A sum of squares for two coupled anharmonic coordinates

(a) A particle in two dimensions has H = −∇² + V with V = 4x⁴ − 2x²y² + 2y⁴ − x²y − y²/4 (ħ²/2m = 1). E₀ is its lowest energy. Enclose E₀ between a sum of squares and a Gaussian.
(b) As in (a), with V = 9x⁴ − 2x²y² + 2y⁴ − x²y − y²/4.

Bounds are rounded outwards (lower ones down, upper ones up). Gaps and percentages come from the rounded numbers as printed.

(a) For any real vector field W, H = ΣAᵢ†Aᵢ + U with Aᵢ = ∂ᵢ + Wᵢ and U = V + div W − |W|². So E₀ ≥ min U.

W = (x, y) has div W = 2 and |W|² = x² + y², so
  U = 4x⁴ − 2x²y² + 2y⁴ − x²y − x² − 5y²/4 + 2
    = 4(x² − 5y²/16 − 3/16)² + (103/64)(y² − 55/103)² + (1/2)(xy − x)² + 577/412
and E₀ ≥ 577/412 > 1.40.

W = (3x/2, y − 1/4) has div W = 5/2 and |W|² = 9x²/4 + y² − y/2 + 1/16, so
  U = 4x⁴ − 2x²y² + 2y⁴ − x²y − 9x²/4 − 5y²/4 + y/2 + 39/16
    = 4(x² − y²/4 − y/8 − 9/32)² + (7/4)(y² − y/14 − 33/56)² + (5/28)(y + 1/5)² + 241/160
and E₀ ≥ 241/160 > 1.50.

W = (3x/2, y − x²/2) has div W = 5/2 and |W|² = x⁴/4 − x²y + 9x²/4 + y², so
  U = 15x⁴/4 − 2x²y² + 2y⁴ − 9x²/4 − 5y²/4 + 5/2
    = (15/4)(x² − 4y²/15 − 3/10)² + (26/15)(y² − 111/208)² + 2777/1664
and E₀ ≥ 2777/1664 > 1.66.

Upper bound. Let ψ² be Gaussian with variances (α, β) and mean (0, y₀), so that its kinetic energy is 1/(4α) + 1/(4β). Here ⟨V⟩ = 12α² − 2y₀²α − 2αβ + 2y₀⁴ + 12y₀²β + 6β² − y₀α − y₀²/4 − β/4. With α = 1/4, β = 1/4 and y₀ = 0, E₀ ≤ (1 + 1) + (3/4 − 1/8 + 3/8 − 1/16) = 47/16 < 2.94.

So 1.66 ≤ E₀ ≤ 2.94, a gap of 46% of the zero-point energy (2.81). Numerically (uncertified) E₀ ≈ 2.790. On the same scale the lower bounds 1.40, 1.50 and 1.66 miss it by 49%, 46% and 40%, and the upper by 5.3%.

(b) W = (x, y) has div W = 2 and |W|² = x² + y², so
  U = 9x⁴ − 2x²y² + 2y⁴ − x²y − x² − 5y²/4 + 2
    = 9(x² − 5y²/36 − 1/12)² + (263/144)(y² − 105/263)² + (1/2)(xy − x)² + 433/263
and E₀ ≥ 433/263 > 1.64.

W = (2x, y) has div W = 3 and |W|² = 4x² + y², so
  U = 9x⁴ − 2x²y² + 2y⁴ − x²y − 4x² − 5y²/4 + 3
    = 9(x² − y²/9 − y/18 − 2/9)² + (17/9)(y² − y/34 − 79/136)² + (8/17)(y − 39/128)² + 3839/2048
and E₀ ≥ 3839/2048 > 1.87.

W = (2x, y − 1/6) has div W = 3 and |W|² = 4x² + y² − y/3 + 1/36, so
  U = 9x⁴ − 2x²y² + 2y⁴ − x²y − 4x² − 5y²/4 + y/3 + 107/36
    = 9(x² − y²/9 − y/18 − 2/9)² + (17/9)(y² − y/34 − 35/68)² + (15/68)(y + 11/90)² + 1093/540
and E₀ ≥ 1093/540 > 2.02.

Upper bound. Here ⟨V⟩ = 27α² − 2y₀²α − 2αβ + 2y₀⁴ + 12y₀²β + 6β² − y₀α − y₀²/4 − β/4. With α = 1/6, β = 1/3 and y₀ = 0, E₀ ≤ (3/2 + 3/4) + (3/4 − 1/9 + 2/3 − 1/12) = 125/36 < 3.48.

So 2.02 ≤ E₀ ≤ 3.48, a gap of 43% of the zero-point energy (3.37). Numerically (uncertified) E₀ ≈ 3.356. On the same scale the lower bounds 1.64, 1.87 and 2.02 miss it by 51%, 44% and 40%, and the upper by 3.7%.